Ground-state positivity for a cluster–Ising model on a star with three arms

Each site has a spin ½ with Pauli matrices X, Y, Z, and a string is a product of these. Without a trial state, bound ⟨O⟩ from below in every ground state, for
  (a) H = −X₁Z₂Z₃Z₄ − 2Z₁X₂ − 2Z₁X₃ − 2Z₁X₄ − X₁X₂ − X₁X₃ − X₁X₄
    O = X₁X₃
  (b) H = −X₁Z₂Z₃Z₄ − Z₁X₂ − Z₁X₃ − 2Z₁X₄ + 2Z₁Z₂ + 2Z₁Z₃ + 2Z₁Z₄
    O = Z₁X₂
  (c) H = −2X₁Z₂Z₃Z₄ − 3Z₁X₂ − 3Z₁X₃ − 3Z₁X₄ + 3X₁X₂ + 3X₁X₃ + 3X₁X₄
    O = Z₁X₂
  (d) H = −2X₁Z₂Z₃Z₄ − 2Z₁X₂ − 2Z₁X₃ − 2Z₁X₄ + Z₁Z₂ + Z₁Z₃ + Z₁Z₄
    O = −Z₁Z₂

Lower bounds are rounded down. Percentages come from the rounded numbers as printed.

(a) No operator A can lower a ground state's energy E₀, so ⟨A†[H, A]⟩ = ⟨A†(H − E₀)A⟩ ≥ 0. Write Re for the Hermitian part. Squares have nonnegative means in any state. A commutator with H has mean 0 in any eigenstate. Take
  A₁ = Y₁Z₂Z₃Z₄ + iX₃
    [H, A₁] = −2iZ₁ + 2X₁Z₂Y₃Z₄
    Re(A₁†[H, A₁]) = 4X₁Z₂Z₃Z₄ − 4Z₁X₃
  A₂ = 9Y₃ + 5iX₁Z₃ + 2iX₁Z₂X₃Z₄ + 10iZ₁Z₃
    [H, A₂] = 18iX₁Z₂X₃Z₄ − 46Y₃ − 12Y₁Z₂Z₄ − 36iZ₁Z₃ − 4Y₂X₃Z₄ − 18iX₁Z₃ − 4Z₂X₃Y₄
    Re(A₂†[H, A₂]) = −828 + 190X₁Z₂Z₃Z₄ − 216Y₁Z₂Y₃Z₄ + 760Z₁X₃ + 8X₁X₂ + 392X₁X₃ + 8X₁X₄ − 60Z₁Z₂Z₃Z₄ − 20X₁Y₂Y₃Z₄ − 20X₁Z₂Y₃Y₄ − 40Z₁Y₂Y₃Z₄ − 40Z₁Z₂Y₃Y₄
  A₃ = 7X₁X₃ − 2Z₁X₃ + 3iZ₂Y₃Z₄ + 5iY₁
    A₃†A₃ = 87 − 42X₁Z₂Z₃Z₄ − 70Z₁X₃ + 12Z₁Z₂Z₃Z₄ − 20X₁X₃ + 30Y₁Z₂Y₃Z₄
  i[H, Z₂Y₃Z₄]/2 = −X₁X₃ − 2Z₁Y₂Y₃Z₄ + 2Z₁Z₂Z₃Z₄ − 2Z₁Z₂Y₃Y₄ − X₁Y₂Y₃Z₄ + X₁Z₂Z₃Z₄ − X₁Z₂Y₃Y₄, whose mean is 0
  i[H, Y₁]/2 = Z₁Z₂Z₃Z₄ − 2X₁X₂ − 2X₁X₃ − 2X₁X₄ + Z₁X₂ + Z₁X₃ + Z₁X₄, whose mean is 0
Let W = 133Re(A₁†[H, A₁]) + 3Re(A₂†[H, A₂]) + 24A₃†A₃ − 60(i[H, Z₂Y₃Z₄]/2) + 12(i[H, Y₁]/2), and compare it with O term by term:
operator | coefficient in W | in 732·O
X₁X₃ | 3·392 + 24·(−20) − 60·(−1) + 12·(−2) = 732 | 732
X₁Z₂Z₃Z₄ | 133·4 + 3·190 + 24·(−42) − 60 = 34 | 0
Z₁X₃ | 133·(−4) + 3·760 + 24·(−70) + 12 = 80 | 0
Y₁Z₂Y₃Z₄ | 3·(−216) + 24·30 = 72 | 0
X₁X₂ | 3·8 + 12·(−2) = 0 | 0
X₁X₄ | 3·8 + 12·(−2) = 0 | 0
Z₁Z₂Z₃Z₄ | 3·(−60) + 24·12 − 60·2 + 12 = 0 | 0
X₁Y₂Y₃Z₄ | 3·(−20) − 60·(−1) = 0 | 0
X₁Z₂Y₃Y₄ | 3·(−20) − 60·(−1) = 0 | 0
Z₁Y₂Y₃Z₄ | 3·(−40) − 60·(−2) = 0 | 0
Z₁Z₂Y₃Y₄ | 3·(−40) − 60·(−2) = 0 | 0
Z₁X₂ | 12 | 0
Z₁X₄ | 12 | 0
1 | 3·(−828) + 24·87 = −396 | 0
So 732·O = W + 396 − 34X₁Z₂Z₃Z₄ − 80Z₁X₃ − 72Y₁Z₂Y₃Z₄ − 12Z₁X₂ − 12Z₁X₄. As ⟨W⟩ ≥ 0 and no string's mean exceeds 1 in size, ⟨O⟩ ≥ (396 − 34 − 80 − 72 − 12 − 12)/732 = 31/122 ≥ 0.2540.

Numerically (uncertified) the mean is 0.394, of which the bound proves 64%.

(b) Take
  A₁ = 7Z₂ − 3iZ₁Y₂
    [H, A₁] = 14iZ₁Y₂ − 6Z₂ − 12X₂
    Re(A₁†[H, A₁]) = −84 + 116Z₁X₂ − 36Z₁Z₂
  A₂ = 9Z₁X₂ + 5Z₁Z₂ − 10iY₂
    A₂†A₂ = 206 + 180Z₁Z₂ − 100Z₁X₂
Let W = 5Re(A₁†[H, A₁]) + A₂†A₂:
operator | in W | in 480·O
Z₁X₂ | 5·116 − 100 = 480 | 480
Z₁Z₂ | 5·(−36) + 180 = 0 | 0
1 | 5·(−84) + 206 = −214 | 0
So 480·O = W + 214. As ⟨W⟩ ≥ 0, ⟨O⟩ ≥ 107/240 ≥ 0.4458.

Numerically the mean is 0.562, of which the bound proves 79%.

(c) Take
  A₁ = X₂
    [H, A₁] = −4iX₁Y₂Z₃Z₄
    Re(A₁†[H, A₁]) = 4X₁Z₂Z₃Z₄
  A₂ = 7Z₂ − 5iZ₁Y₂ + 5iX₁Y₂
    [H, A₂] = −20X₂Z₃Z₄ + 42iZ₁Y₂ − 60Z₂ − 42iX₁Y₂
    Re(A₂†[H, A₂]) = −840 + 100X₁Z₂Z₃Z₄ + 594Z₁X₂ − 594X₁X₂ − 100Z₁Z₂Z₃Z₄
  A₃ = 7 − 2X₁Z₂Z₃Z₄ + 8X₁X₂ + 5iY₁
    A₃†A₃ = 142 − 28X₁Z₂Z₃Z₄ + 112X₁X₂ + 20Z₁Z₂Z₃Z₄ − 80Z₁X₂
Let W = 10Re(A₁†[H, A₁]) + Re(A₂†[H, A₂]) + 5A₃†A₃:
operator | in W | in 194·O
Z₁X₂ | 594 + 5·(−80) = 194 | 194
X₁Z₂Z₃Z₄ | 10·4 + 100 + 5·(−28) = 0 | 0
X₁X₂ | −594 + 5·112 = −34 | 0
Z₁Z₂Z₃Z₄ | −100 + 5·20 = 0 | 0
1 | −840 + 5·142 = −130 | 0
So 194·O = W + 130 + 34X₁X₂. Thus ⟨O⟩ ≥ (130 − 34)/194 = 48/97 ≥ 0.4948.

Numerically the mean is 0.774, of which the bound proves 64%.

(d) Take
  A₁ = Y₂ + 4iZ₁X₂
    [H, A₁] = 4iX₁X₂Z₃Z₄ − 4iZ₁Z₂ − 2iZ₁X₂ − 8Y₂
    Re(A₁†[H, A₁]) = −16 + 4X₁Z₂Z₃Z₄ + 4Z₁X₂ − 34Z₁Z₂
  i[H, Y₂]/2 = −2X₁X₂Z₃Z₄ + 2Z₁Z₂ + Z₁X₂, whose mean is 0
Let W = 7Re(A₁†[H, A₁]) − (i[H, Y₂]/2):
operator | in W | in 240·O
Z₁Z₂ | 7·(−34) − 2 = −240 | −240
X₁Z₂Z₃Z₄ | 7·4 = 28 | 0
Z₁X₂ | 7·4 − 1 = 27 | 0
X₁X₂Z₃Z₄ | 2 | 0
1 | 7·(−16) = −112 | 0
So 240·O = W + 112 − 28X₁Z₂Z₃Z₄ − 27Z₁X₂ − 2X₁X₂Z₃Z₄. Thus ⟨O⟩ ≥ (112 − 28 − 27 − 2)/240 = 11/48 ≥ 0.2291.

Numerically the mean is 0.256, of which the bound proves 89%.